Seven quantum particles joined as a network of 10 bonds: bounds from springs

Seven distinguishable particles of mass 1, except that numbers 1 and 3 have mass 4, move in the two-dimensional continuum at zero total momentum. They are bonded along 12, 15, 16, 23, 34, 36, 45, 46, 56, 67, and H = Σpᵢ²/2mᵢ + Σ_bonds v(r), with ħ = 1. Bound the ground-state energy E for v = −1/√r and v = r^(3/2).

Bounds are rounded outwards (lower ones down, upper ones up), and the constants in their formulas in the safe direction. Percentages come from the printed numbers.

If the kinetic energy is at least Σap², with each p conjugate to its bond, then E is at least the sum of the lowest levels e(a) of ap² + v. The naive split divides each particle's 1/2m equally among its bonds. Any springs kr²/2 on the bonds give a split that wastes nothing: if their ground state has ⟨r²⟩ = D on a bond, then a = kD²/2 and p = Σₗ⟨rₗ·r⟩pₗ/⟨r²⟩ (optimized Hall–Post). In the tables D, a and e are rounded down in turn, and sums count each bond of a row. For k = 1 the normal modes' z = ω² solve (4z² − 19z + 11)(4z⁴ − 43z³ + 145z² − 188z + 78) = 0, and are 0.675, 0.801, 1.74, 2.42, 4.08, 5.79, so Σω = ΣD ≈ 9.02.
bonds | naive a | D | a
12, 23 | 1/24 + 1/4 = 7/24 | 0.897462 | 0.402719
15, 34 | 1/24 + 1/6 = 5/24 | 0.802421 | 0.321939
16, 36 | 1/24 + 1/10 = 17/120 | 0.717911 | 0.257698
45 | 1/6 + 1/6 = 1/3 | 1.022658 | 0.522914
46, 56 | 1/6 + 1/10 = 4/15 | 0.939526 | 0.441354
67 | 1/10 + 1/2 = 3/5 | 1.278088 | 0.816754

For v = −1/√r, scaling gives e(a) ≥ −0.645655/a^(1/3). The best springs obey k ∝ 1/D^(5/4), solved by iteration (0.06 s) and rounded.
bond | naive e | e at k = 1 | tuned k | D | a | e
12 (×2) | −0.9736 | −0.8744 | 0.68 | 1.0721 | 0.3907 | −0.8832
15 (×2) | −1.0892 | −0.9421 | 0.82 | 0.9234 | 0.3495 | −0.9167
16 (×2) | −1.2386 | −1.0147 | 1 | 0.7863 | 0.3091 | −0.9550
45 | −0.9312 | −0.8015 | 0.53 | 1.3029 | 0.4498 | −0.8427
46 (×2) | −1.0032 | −0.8481 | 0.63 | 1.1389 | 0.4085 | −0.8702
67 | −0.7656 | −0.6908 | 0.24 | 2.4639 | 0.7284 | −0.7176
Summing over bonds gives E ≥ −10.3060 (naive), −8.8509 (k = 1) and −8.8105 (tuned k). Parabolas α + 0.35 kr²/2 that touch v lie above it, so envelope theory gives Σα + Σω ≤ −10.7427 + 7.2621 × √0.35, and E ≤ −6.4463. A Gaussian with variances sD has ⟨H⟩ ≤ 1.8156/s − 10.098/s^(1/4), so E ≤ −8.4530 at s = 0.644. Write it as exp(−ρ²/4s). Any function of this hyperradius ρ sees at most −0.60520∇² − 18.290/√ρ in 12 dimensions, the operator that reproduces those terms, so E ≤ −8.5214.
Thus −8.8105 ≤ E ≤ −8.5214. Relative to the best upper bound, the three splits fall short by 21%, 3.9% and 3.4%, and the envelope misses by 24%. Tuning the springs closes 12% of the gap left at k = 1.

For v = r^(3/2), scaling gives e(a) ≥ 1.88446 a^(3/7). The best springs obey k ∝ 1/D^(1/4), solved by iteration (0.06 s) and rounded.
bond | naive e | e at k = 1 | tuned k | D | a | e
12 (×2) | 1.111 | 1.27615 | 0.94 | 0.923441 | 0.400789 | 1.27352
15 (×2) | 0.962 | 1.15939 | 0.97 | 0.819938 | 0.326064 | 1.16574
16 (×2) | 0.815 | 1.05391 | 1 | 0.728566 | 0.265404 | 1.06730
45 | 1.176 | 1.42729 | 0.91 | 1.061822 | 0.512997 | 1.41563
46 (×2) | 1.069 | 1.32725 | 0.93 | 0.968656 | 0.436306 | 1.32072
67 | 1.513 | 1.72787 | 0.85 | 1.378214 | 0.807276 | 1.71925
Summing over bonds gives E ≥ 10.603 (naive), 12.78856 (k = 1) and 12.78944 (tuned k). Parabolas α + 1.74 kr²/2 that touch v lie above it, so envelope theory gives Σα + Σω ≤ 1.929 + 8.724 × √1.74, and E ≤ 13.437. A Gaussian with variances sD has ⟨H⟩ ≤ 2.18084/s + 14.6149 s^(3/4), so E ≤ 12.8029 at s = 0.397. Functions of its hyperradius see at most −0.726947∇² + 2.30196 ρ^(3/2) in 12 dimensions, so E ≤ 12.7995.
Thus 12.78944 ≤ E ≤ 12.7995. Relative to the best upper bound, the three splits fall short by 17%, 0.085% and 0.079%, and the envelope misses by 5.0%. Tuning the springs closes 8% of the gap left at k = 1.